Particular solutions in a convex quadrilateral

The vertices are A(0, 0), B(1, 0), C(5, 1) and D(4, 2), anticlockwise. Enclose the lowest eigenvalues of the continuum −∇² with hard walls.

Bounds are rounded outwards (lower ones down, upper ones up), and the relative error ε is rounded up.

In polar coordinates about a corner, with θ = 0 on the next side and continuous across the polygon, write [ν] = J_ν(3.32r) sin νθ. If ν is a multiple of 180°/angle, this vanishes on both adjacent sides. The sum u of the terms below solves −∇²u = 3.32²u exactly, and is fitted to be small on the walls. Every fit starts from an accurate finite-element estimate of the level.

corner | angle | terms | r, θ at (3.6, 1.2) | value there
A | 26.57° | 0.15[6.776] | 3.795, 18.4° | −0.0298
B | 165.96° | 0.03[1.085] − 0.14[2.169] − 0.13[3.254] + 0.19[4.338] + 0.81[5.423] − 0.86[6.507] + 1.29[7.592] | 2.864, 10.7° | 0.1695
C | 59.04° | 0.6[3.049] + 0.08[6.098] | 1.414, 36.9° | 0.2231
D | 108.43° | 1.16[1.660] + 0.67[3.320] + 0.51[4.980] + 0.03[6.640] | 0.8944, 36.9° | 0.6375

side | u at its midpoint, corner by corner | proved bound on its size along the side
AB | −0.0109 + 0.0077 = −0.0032 | 0.0093
BC | 0.021 − 0.032 = −0.011 | 0.026
CD | 0.023 − 0.025 = −0.002 | 0.026
DA | −0.0155 + 0.0119 = −0.0036 | 0.017

On the disc of radius 0.5 about (3.6, 1.2), the angular mean of u is 1.000 J₀(3.32r), whose square integrates to 1.000²π×0.5²(J₀² + J₁²), with J₀ = 0.421 and J₁ = 0.575 at the rim. So ‖u‖ ≥ 0.631. Then ε = (wall maximum)√area/‖u‖ ≤ 0.026√3.5/0.631 ≤ 0.078, and Moler–Payne puts a level between 3.32²/(1 ± ε), in [10.2, 12.0]. It is λ₁, since finite elements prove λ₂ ≥ 16.2. Longer sums, with the wavenumber refitted, give:

terms | relative error ε | lower | upper | time
16 | 0.054 | 10.4 | 11.7 | 0.2 s
24 | 0.0039 | 11.015 | 11.102 | 0.4 s
32 | 0.00063 | 11.051 | 11.066 | 0.4 s
40 | 2.2×10⁻⁵ | 11.05844 | 11.05894 | 0.5 s
48 | 1.7×10⁻⁶ | 11.058672 | 11.058711 | 0.6 s

With one corner left out and all 32 terms placed at the others, ε is 0.0066 without D (ν = 1.660), 0.00051 without A (ν = 6.776), 0.00042 without C (ν = 3.049) and 6.0×10⁻⁵ without B (ν = 1.085).

Higher levels are enclosed in the same way, and numbered by finite-element bounds on their neighbours.

level | the one before ≤ | the next ≥ | ε, 48 terms | enclosure
2 | 11.1 | 21.7 | 6.2×10⁻⁵ | 16.4051 to 16.4073
3 | 16.5 | 27.6 | 0.00014 | 22.0611 to 22.0674
4 | 22.1 | 33.3 | 0.0041 | 27.99 to 28.23